Hydrogen in a lens-shaped cavity and an electric field

Hard paraboloids keep an electron to r + z < 4 and r − z < 6, with H = −½∇² − 1/r + 0.05z, in atomic units. Enclose E, the lowest level with L_z = 2, in the 3D continuum.

Bounds are rounded outwards (lower ones down, upper ones up), as are the least and greatest ratios before they are added. Gaps come from the printed numbers.

The cavity runs from z = −3 to 2, so the free atom gives E ≥ −1/18 − 0.15.

With ξ = r + z, η = r − z and ψ = (x + iy)² f(ξ)g(η), r(H − ε)ψ/ψ = α(ξ) + β(η) − 1, where
  αf = −ξf″ − 3f′ + (0.0125ξ² − ½εξ)f,
  βg = −ηg″ − 3g′ + (−0.0125η² − ½εη)g.
For positive f and g that vanish at the wall, min α + min β ≥ 1 proves E ≥ ε, and max α + max β ≤ 1 proves E ≤ ε, since (H − ε)ψ/ψ then has one sign (Barta). Put ξ = 4t in f and η = 6t in g, with derivatives in t from now on. When a quotient's numerator and denominator are expanded in t^j(1 − t)^(n − j), it is a weighted mean of the ratios of their coefficients.

At ε = 0.74:
  αf = −0.25t f″ − 0.75f′ − (1.48t − 0.2t²)f, and a finite α needs f″(1) = −3f′(1),
  f = (1 − t)(20 − 8t − 9t² + 6t³ − t⁴) = 20 − 28t − t² + 15t³ − 7t⁴ + t⁵,
  α = (21 − 6.6t − 17.41t² + 20.47t³ − 10.68t⁴ + 2.68t⁵ − 0.2t⁶)/(20 − 8t − 9t² + 6t³ − t⁴),
  with ratios 21/20 ≈ 1.0500, 119.4/112 ≈ 1.0661, 264.59/251 ≈ 1.0541, 304.83/290 ≈ 1.0511, 195.27/183 ≈ 1.0670, 66.09/60 ≈ 1.1015, 9.26/8 ≈ 1.1575.
  3βg = −0.5t g″ − 1.5g′ − (6.66t + 1.35t²)g, and a finite β needs g″(1) = −3g′(1),
  g = (1 − t)(7 + 7t − 4t² − 8t³ + 4t⁴) = 7 − 11t² − 4t³ + 12t⁴ − 4t⁵,
  β = (−2.62t + 17.93t² − 52.81t³ + 58.68t⁴ − 15.84t⁵ − 5.4t⁶)/[3(7 + 7t − 4t² − 8t³ + 4t⁴)],
  with ratios 0/21 ≈ 0.0000, −2.62/147 ≈ −0.0178, 4.83/408 ≈ 0.0118, −7.29/558 ≈ −0.0131, −18.37/393 ≈ −0.0467, 1.71/135 ≈ 0.0127, −0.06/18 ≈ −0.0033.
Since 1.050 − 0.047 > 1, E ≥ 0.74.

At ε = 0.9:
  αf = −0.25t f″ − 0.75f′ − (1.8t − 0.2t²)f,
  f = (1 − t)(4 + t − 5t² + 2t³) = 4 − 3t − 6t² + 7t³ − 2t⁴,
  α = (2.25 + 7.05t − 13t² + 9.2t³ − 4.6t⁴ + 0.4t⁵)/(4 + t − 5t² + 2t³),
  with ratios 2.25/4 ≈ 0.563, 18.3/21 ≈ 0.871, 37.7/39 ≈ 0.967, 35/33 ≈ 1.061, 14.25/13 ≈ 1.096, 1.3/2 ≈ 0.650.
  6βg = −t g″ − 3g′ − (16.2t + 2.7t²)g,
  g = (1 − t)(2 + 3t − 2t² − 2t³ + t⁴) = 2 + t − 5t² + 3t⁴ − t⁵,
  β = (−3 + 4.6t − 17t² − 10.7t³ + 37.8t⁴ − 10.8t⁵ − 2.7t⁶)/[6(2 + 3t − 2t² − 2t³ + t⁴)],
  with ratios −3/12 ≈ −0.250, −13.4/90 ≈ −0.149, −39/258 ≈ −0.151, −92.7/360 ≈ −0.258, −95.3/258 ≈ −0.369, −30.3/90 ≈ −0.337, −1.8/12 ≈ −0.150.
Since 1.10 − 0.14 < 1, E ≤ 0.9.

Polynomials fitted to flatten α and β do better, and are checked exactly. Numerical solutions guide the fits and each ε. The ranges are taken at ε ≈ E, and gaps are relative to the rise 0.818 above the free level. Degree 2 gave no enclosure.
degree | range of α | range of β | lower | upper | relative gap | seconds
3 | 0.35 | 0.56 | 0.69 | 1.15 | 0.56 | 0.1
4 | 0.043 | 0.18 | 0.71 | 0.82 | 0.13 | 0.09
6 | 7.3e-4 | 0.0064 | 0.7607 | 0.7639 | 0.0039 | 0.09
8 | 5.9e-6 | 1.0e-4 | 0.762280 | 0.762328 | 5.9e-5 | 0.1
11 | 1.3e-9 | 1.1e-7 | 0.762304129 | 0.762304178 | 6.0e-8 | 0.2
α and β approach the separation constants 1.044 and −0.044 (uncertified).

Varying the coefficient of z:
coefficient of z | lower | upper
−0.05 | 0.825615 | 0.825616
0 | 0.794900 | 0.794901
0.05 | 0.762304 | 0.762305
0.1 | 0.727858 | 0.727859
E is concave in that coefficient, so at 0.05 the chords give −0.689 ≤ ⟨z⟩ ≤ −0.651.